Li₄Be¹⁵⁺ as a square pyramid: a lower bound from the local energy, built term by term

An electron moves around these fixed nuclei, with positions (x, y, z) in bohr:
  1: charge 4 at (0, 0, 0.44)
  2: charge 3 at (0.71, 0, −0.26)
  3: charge 3 at (0, 0.71, −0.26)
  4: charge 3 at (−0.71, 0, −0.26)
  5: charge 3 at (0, −0.71, −0.26)
E is the ground-state energy. In atomic units, without the constant repulsion between the nuclei, H = −∇²/2 + V, where V is the sum over the nuclei of −(charge)/(distance from the nucleus). Write Δ for ∇².
A variational calculation with many Gaussians gives E ≈ −20.87 (computed). The task is to prove a lower bound without a basis set.

Terms that are alike share a coefficient, and are written as sums:
  Σ is over all the nuclei
  Σ_A is over nucleus 1
  Σ_B is over nuclei 2, 3, 4 and 5
  Σ_K is over the pairs (1, 2), (1, 3), (1, 4) and (1, 5), 1.0 apart
  Σ_L is over the pairs (2, 3), (2, 5), (3, 4) and (4, 5), 1.0 apart
  Σ_M is over the pairs (2, 4) and (3, 5), 1.4 apart
Inside a sum, a is the electron's distance from the first nucleus and b from the second. So |∇a| = 1 and Δa = 2/a, and c = ∇a·∇b is the cosine of the angle between the directions to the two nuclei. Also r² = x² + y² + z².

The local energy of φ = exp(−S) is
  W = Hφ/φ = V + ΔS/2 − |∇S|²/2.
For any state ψ, integration by parts gives ⟨ψ|H − W|ψ⟩ = ∫|∇ψ − ψ∇φ/φ|²/2 ≥ 0, so E ≥ inf W (Barta's inequality). Here S must be finite inside the region. It may have cusps, but no kink across a surface, which would add a delta function to W. W is concave in the coefficients of S, so optimizing them is a convex problem with one constraint for each configuration, and only a few constraints are active. Adding a multiple of f to S changes W at the rate Δf/2 − ∇S·∇f. It can raise the best bound by at most its coefficient times the sum of these rates, weighted by the active constraints' Lagrange multipliers. Limits are for ε → 0⁺. Where W diverges, the constraint is that its leading coefficient is not negative, and the rates are those of that coefficient. The rates use the printed coefficients. Multipliers and optimized values are only computed. The multipliers add up to 1, apart from those where W diverges, and negligible ones are left out. “Proved” means that W ≥ the bound was verified for all configurations by interval arithmetic on boxes, with 1/r as a coordinate far away, and with each pole bounded through its coefficient. Proved bounds are rounded down, and the gaps and their percentages come from the bounds and E as printed.

Start with S = α Σ_A(a) + β Σ_B(a), a product of orbitals on all the nuclei. W's poles at the nuclei must not be negative, so α ≥ 4 and β ≥ 3. But far away all the ∇a are parallel, so |∇S|² tends to at least 256, and the best bound is only −128. S needs each cusp only near its own nucleus.

Each new term comes from a scan of simple ones, with additive constants sized from the variational calculation. Every candidate in turn is added, with all the coefficients roughly optimized, and one is picked by how close its bound comes to the computed E, with a penalty for a long formula. The other candidates shown are sampled afterwards, favouring those that gain, but leaving out any that beat it or nearly tie. Pairs of the candidates shown are tried too, though some may be skipped. A pair is kept only if it looks clearly better than those tried that include the term picked and have no tiny coefficient. The search also tries dropping a term that it added earlier, or changing any additive constant in it. These tries are reported only when they are adopted.

Round 1. About 190 candidates are tried for a term γf, including these:
  f = Σ_K(ab/(0.3 + a + b)), Δf = Σ_K(2a/(b(0.3 + a + b)) + 2b/(a(0.3 + a + b)) + 2c/(0.3 + a + b) − 2a(2 + c)/(0.3 + a + b)² − 2b(2 + c)/(0.3 + a + b)² + 4ab(1 + c)/(0.3 + a + b)³).
  f = Σ_K(b/(1 + a)), Δf = Σ_K(2/(b(1 + a)) − 2b/(a(1 + a)²) − 2c/(1 + a)² + 2b/(1 + a)³).
  f = Σ_A(a²/(1 + a)), Δf = Σ_A(6/(1 + a) − 6a/(1 + a)² + 2a²/(1 + a)³).
  f = x²y²/(0.05 + r²)², Δf = 2x²/(0.05 + r²)² + 2y²/(0.05 + r²)² − 44x²y²/(0.05 + r²)³ + 24r²x²y²/(0.05 + r²)⁴.
  f = ln(5 Σ_A(exp(−2a)) + Σ_B(exp(−2a))).
With all the coefficients optimized again:
  f | best γ | bound
  Σ_K(ab/(0.3 + a + b)) | 3.8 | −26.1
  Σ_K(b/(1 + a)) | −3.0 | −52.2
  Σ_A(a²/(1 + a)) | −3.1 | −85.1
  x²y²/(0.05 + r²)² | no gain (meaning under about 1% of what is left to gain)
  ln(5 Σ_A(exp(−2a)) + Σ_B(exp(−2a))) | −3.2 | −21.7
Keep ln(5 Σ_A(exp(−2a)) + Σ_B(exp(−2a))), so that S = α Σ_A(a) + β Σ_B(a) + γ ln(5 Σ_A(exp(−2a)) + Σ_B(exp(−2a))).
With γ = −3.1, β = 0.11 and α = −1.46, E ≥ −21.72 is proved, which leaves a gap of 0.85 to the computed E.
At the optimum, the active constraints are:
  (1) (0, 0, −0.13), 0.57 from nucleus 1: multiplier 0.57
  (2) (0, 0, 0.61), 0.17 from nucleus 1: multiplier 0.28
  (3) (0.8, 0, −0.12), 0.17 from nucleus 2: multiplier 0.15

Round 2. About 180 candidates are tried for a term δf, including these:
  f = ln(0.03 Σ_A(exp(−4a)) + Σ_B(exp(−4a))).
  f = z/(0.5 + r²)², Δf = 24r²z/(0.5 + r²)⁴ − 20z/(0.5 + r²)³.
  f = Σ_B(a²/(0.3 + a)), Δf = Σ_B(6/(0.3 + a) − 6a/(0.3 + a)² + 2a²/(0.3 + a)³).
  f = ln(Σ(1/(0.3 + a²))), for which, with m for the sum, ∇m = Σ((−2a/(0.3 + a²)²)∇a), Δm = Σ(8a²/(0.3 + a²)³ − 6/(0.3 + a²)²) and Δf = Δm/m − |∇m|²/m².
  f = Σ_L(1/(a + b)), Δf = Σ_L(−2/(a(a + b)²) − 2/(b(a + b)²) + 4(1 + c)/(a + b)³).
With all the coefficients optimized again:
  f | rates at (1), (2), (3) | weighted sum | best δ | bound
  ln(0.03 Σ_A(exp(−4a)) + Σ_B(exp(−4a))) | 0.95, 10, −9.1 | 2.0 | 0.012 | −21.68
  z/(0.5 + r²)² | 15, 0.095, −1.9 | 8.3 | 0.034 | −21.54
  Σ_B(a²/(0.3 + a)) | 6.68, −11.1, −3.92 | 0.11 | no gain
  ln(Σ(1/(0.3 + a²))) | −0.40, 0.41, −1.2 | −0.29 | −0.23 | −21.67
  Σ_L(1/(a + b)) | −3.92, 5.78, 3.99 | −0.018 | no gain
Keep z/(0.5 + r²)², so that S = α Σ_A(a) + β Σ_B(a) + γ ln(5 Σ_A(exp(−2a)) + Σ_B(exp(−2a))) + δz/(0.5 + r²)².
With δ = 0.03, γ = −3.3, β = 0.08 and α = −1.7, E ≥ −21.56 is proved, which leaves a gap of 0.69.
At the optimum, the active constraints are:
  (1) (0, 0.78, −0.08), 0.19 from nucleus 3: multiplier 0.7
  (2) (0, 0, 0.04), 0.40 from nucleus 1: multiplier 0.3

Round 3. About 180 candidates are tried for a term ηf, including these:
  f = ln(Σ(1/(0.5 + a²))), for which, with m for the sum, ∇m = Σ((−2a/(0.5 + a²)²)∇a), Δm = Σ(8a²/(0.5 + a²)³ − 6/(0.5 + a²)²) and Δf = Δm/m − |∇m|²/m².
  f = ln(5 Σ_A(exp(−4a)) + Σ_B(exp(−4a))).
  f = ln(Σ(1/(2 + a)²)), for which, with m for the sum, ∇m = Σ((−2/(2 + a)³)∇a), Δm = Σ(6/(2 + a)⁴ − 4/(a(2 + a)³)) and Δf = Δm/m − |∇m|²/m².
  f = ln(Σ(1/(1 + a)²)), for which, with m for the sum, ∇m = Σ((−2/(1 + a)³)∇a), Δm = Σ(6/(1 + a)⁴ − 4/(a(1 + a)³)) and Δf = Δm/m − |∇m|²/m².
With all the coefficients optimized again:
  f | rates at (1), (2) | weighted sum | best η | bound
  ln(Σ(1/(0.5 + a²))) | −0.043, −1.5 | −0.48 | −0.66 | −21.26
  ln(5 Σ_A(exp(−4a)) + Σ_B(exp(−4a))) | −2.7, 0.48 | −1.7 | −0.14 | −21.40
  ln(Σ(1/(2 + a)²)) | 0.21, −0.81 | −0.096 | −0.77 | −21.50
  ln(Σ(1/(1 + a)²)) | −0.025, −0.75 | −0.24 | −0.21 | −21.51
Keep ln(Σ(1/(0.5 + a²))), so that S = α Σ_A(a) + β Σ_B(a) + γ ln(5 Σ_A(exp(−2a)) + Σ_B(exp(−2a))) + δz/(0.5 + r²)² + η ln(Σ(1/(0.5 + a²))).
With η = −0.7, δ = 0.08, γ = −3.12, β = −0.027 and α = −1.6, E ≥ −21.28 is proved, which leaves a gap of 0.41.
At the optimum, the active constraints are:
  (1) (0.3, 0.3, 0.47), 0.43 from nucleus 1: multiplier 0.37
  (2) (0.08, 0.08, 0.1), 0.36 from nucleus 1: multiplier 0.36
  (3) (0.76, 0, −0.13), 0.14 from nucleus 2: multiplier 0.21
  (4) (0, 0, 0.53), 0.090 from nucleus 1: multiplier 0.06

Round 4. About 180 candidates are tried for a term ζf, including these:
  f = z²/(0.1 + r²), Δf = 2/(0.1 + r²) − 14z²/(0.1 + r²)² + 8r²z²/(0.1 + r²)³.
  f = z/(0.5 + r²), Δf = 8r²z/(0.5 + r²)³ − 10z/(0.5 + r²)².
  f = ln(Σ(1/(1 + a))), for which, with m for the sum, ∇m = Σ((−1/(1 + a)²)∇a), Δm = Σ(2/(1 + a)³ − 2/(a(1 + a)²)) and Δf = Δm/m − |∇m|²/m².
  f = Σ_M(1/(a + b)), Δf = Σ_M(−2/(a(a + b)²) − 2/(b(a + b)²) + 4(1 + c)/(a + b)³).
  f = Σ_L(1/(a² + b²)), Δf = Σ_L(−12/(a² + b²)² + 8a²/(a² + b²)³ + 8b²/(a² + b²)³ + 16abc/(a² + b²)³).
  f = Σ_M(ln(0.5 + (a − b)²)), Δf = Σ_M(4(a − b)/(a(0.5 + (a − b)²)) − 4(a − b)/(b(0.5 + (a − b)²)) + 4(1 − c)/(0.5 + (a − b)²) + 8(a − b)²(c − 1)/(0.5 + (a − b)²)²).
  f = Σ_L((a − b)⁴), Δf = Σ_L(8(a − b)³/a − 8(a − b)³/b + 24(1 − c)(a − b)²).
With all the coefficients optimized again:
  f | rates at (1), (2), (3), (4) | weighted sum | best ζ | bound
  z²/(0.1 + r²) | 0.061, 7.0, 2.2, −8.7 | 2.5 | 0.023 | −21.22
  z/(0.5 + r²) | −0.75, 1.8, −2.0, −4.8 | −0.34 | −0.082 | −21.25
  ln(Σ(1/(1 + a))) | 0.93, −0.63, −0.46, −0.70 | −0.021 | no gain
  Σ_M(1/(a + b)) | 1.60, −2.75, 0.902, 2.81 | −0.040 | no gain
  Σ_L(1/(a² + b²)) | 6.7, −9.9, 9.5, 12 | 1.6 | 0.024 | −21.24
  Σ_M(ln(0.5 + (a − b)²)) | −5.0, 9.3, −4.3, 7.1 | 1.0 | no gain
  Σ_L((a − b)⁴) | −0.16, 0.34, −21, 0 | −4.3 | −0.046 | −21.16
Keep Σ_L((a − b)⁴), so that S = α Σ_A(a) + β Σ_B(a) + γ ln(5 Σ_A(exp(−2a)) + Σ_B(exp(−2a))) + δz/(0.5 + r²)² + η ln(Σ(1/(0.5 + a²))) + ζ Σ_L((a − b)⁴).
With ζ = −0.04, η = −0.5, δ = 0.07, γ = −2.82, β = 0.02 and α = −1, E ≥ −21.18 is proved, which leaves a gap of 0.31.
At the optimum, the active constraints are:
  (1) (0.21, 0.21, 0.12), 0.44 from nucleus 1: multiplier 0.53
  (2) (0, 0, 0.58), 0.14 from nucleus 1: multiplier 0.23
  (3) (0, 0, −0.61), 0.79 from nuclei 2, 3, 4 and 5: multiplier 0.21
  (4) (0, 0.71, −0.11), 0.15 from nucleus 3: multiplier 0.03

Round 5. About 180 candidates are tried for a term κf, including these:
  f = Σ_K(1/(0.1 + ab)), Δf = Σ_K(−2a/(b(0.1 + ab)²) − 2b/(a(0.1 + ab)²) − 2c/(0.1 + ab)² + 2a²/(0.1 + ab)³ + 2b²/(0.1 + ab)³ + 4abc/(0.1 + ab)³).
  f = Σ_K(b/(0.1 + a)), Δf = Σ_K(2/(b(0.1 + a)) − 2b/(a(0.1 + a)²) − 2c/(0.1 + a)² + 2b/(0.1 + a)³).
  f = Σ_K(b/(1 + a)).
  f = Σ_K(1/(a + b)), Δf = Σ_K(−2/(a(a + b)²) − 2/(b(a + b)²) + 4(1 + c)/(a + b)³).
  f = Σ_K(a/(1 + b)), Δf = Σ_K(2/(a(1 + b)) − 2a/(b(1 + b)²) − 2c/(1 + b)² + 2a/(1 + b)³).
With all the coefficients optimized again:
  f | rates at (1), (2), (3), (4) | weighted sum | best κ | bound
  Σ_K(1/(0.1 + ab)) | 20, 180, 20, −12 | 56 | 0.00026 | −21.149
  Σ_K(b/(0.1 + a)) | 35, 46, 5.7, 2.4 | 30 | 0.00027 | −21.155
  Σ_K(b/(1 + a)) | 5.2, −17, 1.3, 0.64 | −0.86 | −0.031 | −21.142
  Σ_K(1/(a + b)) | −1.3, 8.9, 4.8, −2.9 | 2.3 | 0.029 | −21.112
  Σ_K(a/(1 + b)) | −0.48, 4.0, −4.8, −0.47 | −0.36 | −0.090 | −21.143
Keep Σ_K(1/(a + b)), so that S = α Σ_A(a) + β Σ_B(a) + γ ln(5 Σ_A(exp(−2a)) + Σ_B(exp(−2a))) + δz/(0.5 + r²)² + η ln(Σ(1/(0.5 + a²))) + ζ Σ_L((a − b)⁴) + κ Σ_K(1/(a + b)).
With κ = 0.03, ζ = −0.05, η = −0.48, δ = 0.06, γ = −2.84, β = 0.048 and α = −0.99, E ≥ −21.12 is proved, which leaves a gap of 0.25.

So far, S = −0.99 Σ_A(a) + 0.048 Σ_B(a) − 2.84 ln(5 Σ_A(exp(−2a)) + Σ_B(exp(−2a))) + 0.06z/(0.5 + r²)² − 0.48 ln(Σ(1/(0.5 + a²))) − 0.05 Σ_L((a − b)⁴) + 0.03 Σ_K(1/(a + b))
gives E ≥ −21.12. The gap is 1.2% of the binding energy, −E.

The search went further. Those steps are left out, as each gained little or was not proved, but they did lead to a better bound. The best one proved is E ≥ −21.09, which leaves a gap of 0.22, and comes from
  S = −1.01 Σ_A(a) + 0.059 Σ_B(a) − 2.81 ln(5 Σ_A(exp(−2a)) + Σ_B(exp(−2a))) + 0.07z/(0.5 + r²)² − 0.5 ln(Σ(1/(0.5 + a²))) − 0.06 Σ_L((a − b)⁴) + 0.03 Σ_K(1/(a + b)) − 0.005 Σ_K((a − b)⁴).